Heat-bath dynamics of the 3-state Potts chain

Each site of an infinite chain has one of the colours a, b, c. A configuration's weight has a factor 6 for each pair of equal neighbours. At rate 1 each site is redrawn given all the others. Bound the generator's gap Δ in equilibrium.

All bounds are rounded outwards (lower ones down, upper ones up). The percentage width comes from the printed bounds, as does the percentage after “at least”, which is rounded down.

Minus the generator is H = Σhᵢ, with projectors hᵢ = 1 − (conditional average over site i). In each context, with a dot for that site, the odds of a:b:c are
36:1:1 in a·a
6:6:1 in a·b b·a
6:1:6 in a·c c·a
1:36:1 in b·b
1:6:6 in b·c c·b
1:1:36 in c·c

Path coupling gives Δ ≥ κ if a one-site difference between two copies always heals faster, by κ, than it spreads. The difference heals at rate 1, and spreads at the total variation by which it shifts a neighbour's law. When the site beyond is a, b, c, that is:
difference | either side | worst total
a/b | 120/247, 120/247, 5/13 | 240/247
a/c | 120/247, 5/13, 120/247 | 240/247
b/c | 5/13, 120/247, 120/247 | 240/247
So κ = 1 − 240/247 = 7/247.

H² is H plus anticommutators, and only nearby ones can be negative. They obey {hᵢ,hⱼ} ≥ −c(hᵢ + hⱼ), with c the largest canonical correlation below 1 between the two sites, given the rest. The leading cases, one for each nonzero value:
context | joint weights | c²
a··a | [[216,6,6], [6,6,1], [6,1,6]] | (169x − 25)(61009x − 14400) = 0, x = 14400/61009
a··b | [[36,36,6], [1,36,1], [1,6,6]] | 0.210
So c ≤ 120/247: H² ≥ (1 − 2c)H gives Δ ≥ 7/247.

The transfer matrix on a, b, c is [[6,1,1], [1,6,1], [1,1,6]]. From (x − 5)²(x − 8) = 0 its top eigenvalue is 8, with eigenvector (1, 1, 1). So P(aa) = 1/4, P(ab) = 1/24, P(ac) = 1/24, P(ba) = 1/24, P(bb) = 1/4, P(bc) = 1/24, P(ca) = 1/24, P(cb) = 1/24, P(cc) = 1/4.

Upper bounds. A test function Σₓe^(ikx)uₓ gives Δ ≤ f/S, its Dirichlet form over its variance, per site. Below, [w] is 1 where the string w occurs and 0 elsewhere. For u = [a] at k = 0, f sums probability × rate × |change|² over one direction of each move that contributes: a(b→a)a 1/192 × 18/19 × 1; a(b→a)b 1/32 × 6/13 × 1; a(b→a)c 1/192 × 6/13 × 1; a(c→a)a 1/192 × 18/19 × 1; a(c→a)b 1/192 × 6/13 × 1; a(c→a)c 1/32 × 6/13 × 1; b(b→a)a 1/32 × 6/13 × 1; b(b→a)b 3/16 × 1/38 × 1; b(b→a)c 1/32 × 1/13 × 1; b(c→a)a 1/192 × 6/13 × 1; b(c→a)b 1/192 × 1/38 × 1; b(c→a)c 1/32 × 1/13 × 1; c(b→a)a 1/192 × 6/13 × 1; c(b→a)b 1/32 × 1/13 × 1; c(b→a)c 1/192 × 1/38 × 1; c(c→a)a 1/32 × 6/13 × 1; c(c→a)b 1/32 × 1/13 × 1; c(c→a)c 3/16 × 1/38 × 1. S is the Fourier sum of the covariances at all distances. The best few distinct bounds from each length of string, with k the best multiple of π/2 or π/3 for each u:
u | mean | covariance at distance 0, 1, … | k | S | f | Δ ≤
[a] | 1/3 | 2/9, 5/36, 25/288 | 0 | 26/27 | 0.0969 | 0.101
[aa] | 1/4 | 3/16, 1/8, 5/64 | 0 | 41/48 | 211/1976 | 0.126
[ab] | 1/24 | 23/576, −1/576, −5/4608 | 0 | 53/1728 | 0.024566 | 0.801
[aaa] | 3/16 | 39/256, 27/256, 9/128 | 0 | 189/256 | 0.1159 | 0.157
[aab] | 1/32 | 31/1024, −1/1024, −1/1024 | 0 | 71/3072 | 3/152 | 0.854
Optimizing u on 2, 3, 4, 5 sites (6, 18, 54, 162 parameters, 0.2 s) gives Δ ≤ 0.101, 0.0993, 0.0989, 0.0987 at k = 0.

Lower bounds. Let εₘ be the least nonzero level of m consecutive terms with the worst fixed boundary. Terms more than 1 apart commute, so their products are ≥ 0, and ‖h‖ ≤ 1. Squaring the block and adding its translates, as Knabe did, then gives Δ ≥ (mεₘ − 1)/(m − 1). Gosset and Mozgunov's weights j(m + 1 − j) on the terms give (35/32)(ε₅ − 1/7) at m = 5. A semidefinite program also finds a γ for which H² − γH splits into positive m-term pieces and positive distant products, so Δ ≥ γ.
m | largest matrix | εₘ ≥ | that boundary | Knabe | Gosset–Mozgunov | unknowns in the program | γ | seconds
2 | 9 | 0.5141 | a…a | 0.0282 | 0.0282 | 27 | 0.0653 | 0.05
3 | 27 | 0.3263 | a…a | none | 0.0365 | 324 | 0.0794 | 0.1
4 | 81 | 0.2385 | a…a | none | 0.0458 | 3159 | 0.0873 | 12
5 | 243 | 0.1917 | a…a | none | 0.0534 | – | not run | 0.4

So 0.0873 ≤ Δ ≤ 0.0987, a width of 12% of the upper bound. The level ε₅ exceeds Δ by at least 94%.